The Jordan–Wigner solution of the XY model in a field on a square

Each site has a spin ½ with Pauli matrices X, Y, Z, and a string is a product of these. Enclose the lowest eigenvalue E₀ of
  (a) H = −X₁X₂ − X₂X₃ − X₃X₄ − X₁X₄ + Y₁Y₂ + Y₂Y₃ + Y₃Y₄ + Y₁Y₄ − 3Z₁ − 3Z₂ − 3Z₃ − 3Z₄
  (b) H = −3X₁X₂ − 3X₂X₃ − 3X₃X₄ − 3X₁X₄ − Y₁Y₂ − Y₂Y₃ − Y₃Y₄ − Y₁Y₄ − Z₁ − Z₂ − Z₃ − Z₄
  (c) H = −2X₁X₂ − 2X₂X₃ − 2X₃X₄ − 2X₁X₄ + Y₁Y₂ + Y₂Y₃ + Y₃Y₄ + Y₁Y₄ − Z₁ − Z₂ − Z₃ − Z₄

Bounds, including intermediate ones, are rounded outwards (lower ones down, upper ones up). Percentages come from the rounded numbers as printed.

(a) Let aⱼ = Z₁⋯Zⱼ₋₁Xⱼ and bⱼ = Z₁⋯Zⱼ₋₁Yⱼ, which all anticommute and square to 1. The parity Π = Z₁Z₂Z₃Z₄ commutes with H. Then X₁X₂ = ia₂b₁, X₂X₃ = ia₃b₂, X₃X₄ = ia₄b₃, X₁X₄ = −ia₁b₄Π, Y₁Y₂ = ia₁b₂, Y₂Y₃ = ia₂b₃, Y₃Y₄ = ia₃b₄, Y₁Y₄ = −ia₄b₁Π, Z₁ = −ia₁b₁, Z₂ = −ia₂b₂, Z₃ = −ia₃b₃, Z₄ = −ia₄b₄. So H = Σ Mⱼₖ iaⱼbₖ in each sector. Rotating the a's and the b's separately makes M diagonal, so the levels are Σ ±ε over its singular values ε. The level −Σε has Π = sign det M, and each change of a sign flips Π.

For Π = 1, M = [[3, 1, 0, 1], [−1, 3, 1, 0], [0, −1, 3, 1], [−1, 0, −1, 3]] and MMᵀ = [[11, 0, 0, 0], [0, 11, 0, 0], [0, 0, 11, 0], [0, 0, 0, 11]], with characteristic polynomial x⁴ − 44x³ + 726x² − 5324x + 14641 = (x − 11)⁴. Its roots x = ε² give
  ε² = 11, so ε = √11, four times
As det M = 121, no mode need be excited. The lowest level is −√11 − √11 − √11 − √11 = −4√11 ≈ −13.2665.

For Π = −1, M = [[3, 1, 0, −1], [−1, 3, 1, 0], [0, −1, 3, 1], [1, 0, −1, 3]] and MMᵀ = [[11, 0, −2, 0], [0, 11, 0, −2], [−2, 0, 11, 0], [0, −2, 0, 11]], with characteristic polynomial x⁴ − 44x³ + 718x² − 5148x + 13689 = (x − 13)²(x − 9)². Its roots x = ε² give
  ε² = 13, so ε = √13, twice
  ε² = 9, so ε = 3, twice
As det M = 117, the lowest mode must be excited. The lowest level is −3 − √13 − √13 + 3 = −2√13 ≈ −7.2111.

So E₀ = −4√11 ≈ −13.2665, and the ground state has Π = 1. The term-by-term bound, −20, is 51% too low.

(b) For Π = 1, M = [[1, −1, 0, 3], [−3, 1, −1, 0], [0, −3, 1, −1], [1, 0, −3, 1]] and MMᵀ = [[11, −4, 0, 4], [−4, 11, −4, 0], [0, −4, 11, −4], [4, 0, −4, 11]], with characteristic polynomial x⁴ − 44x³ + 662x² − 3916x + 7921 = (x² − 22x + 89)². Its roots x = ε² give
  ε² = 11 − 4√2, so 2.311 < ε < 2.312, twice
  ε² = 11 + 4√2, so 4.081 < ε < 4.082, twice
As det M = 89, no mode need be excited. The lowest level is at least −2.312 − 2.312 − 4.082 − 4.082 = −12.788 and at most −12.784.

For Π = −1, M = [[1, −1, 0, −3], [−3, 1, −1, 0], [0, −3, 1, −1], [−1, 0, −3, 1]] and MMᵀ = [[11, −4, 6, −4], [−4, 11, −4, 6], [6, −4, 11, −4], [−4, 6, −4, 11]], with characteristic polynomial x⁴ − 44x³ + 590x² − 3100x + 5625 = (x − 25)(x − 9)(x − 5)². Its roots x = ε² give
  ε² = 25, so ε = 5
  ε² = 9, so ε = 3
  ε² = 5, so ε = √5, twice
As det M = −75, no mode need be excited. The lowest level is −√5 − √5 − 3 − 5 = −8 − 2√5 ≈ −12.4721.

So −12.788 ≤ E₀ ≤ −12.784, and the ground state has Π = 1. The term-by-term bound, −20, is 56% deeper than this lower bound.

(c) For Π = 1, M = [[1, 1, 0, 2], [−2, 1, 1, 0], [0, −2, 1, 1], [−1, 0, −2, 1]] and MMᵀ = [[6, −1, 0, 1], [−1, 6, −1, 0], [0, −1, 6, −1], [1, 0, −1, 6]], with characteristic polynomial x⁴ − 24x³ + 212x² − 816x + 1156 = (x² − 12x + 34)². Its roots x = ε² give
  ε² = 6 − √2, so 2.141 < ε < 2.142, twice
  ε² = 6 + √2, so 2.722 < ε < 2.723, twice
As det M = 34, no mode need be excited. The lowest level is at least −2.142 − 2.142 − 2.723 − 2.723 = −9.73 and at most −9.726.

For Π = −1, M = [[1, 1, 0, −2], [−2, 1, 1, 0], [0, −2, 1, 1], [1, 0, −2, 1]] and MMᵀ = [[6, −1, −4, −1], [−1, 6, −1, −4], [−4, −1, 6, −1], [−1, −4, −1, 6]], with characteristic polynomial x⁴ − 24x³ + 180x² − 400x = x(x − 10)²(x − 4). Its roots x = ε² give
  ε² = 10, so ε = √10, twice
  ε² = 4, so ε = 2
  ε² = 0, so ε = 0
As det M = 0, a zero mode fixes the parity at no cost. The lowest level is −2 − √10 − √10 = −2 − 2√10 ≈ −8.3246.

So −9.730 ≤ E₀ ≤ −9.726, and the ground state has Π = 1. The term-by-term bound, −16, is 64% deeper than this lower bound.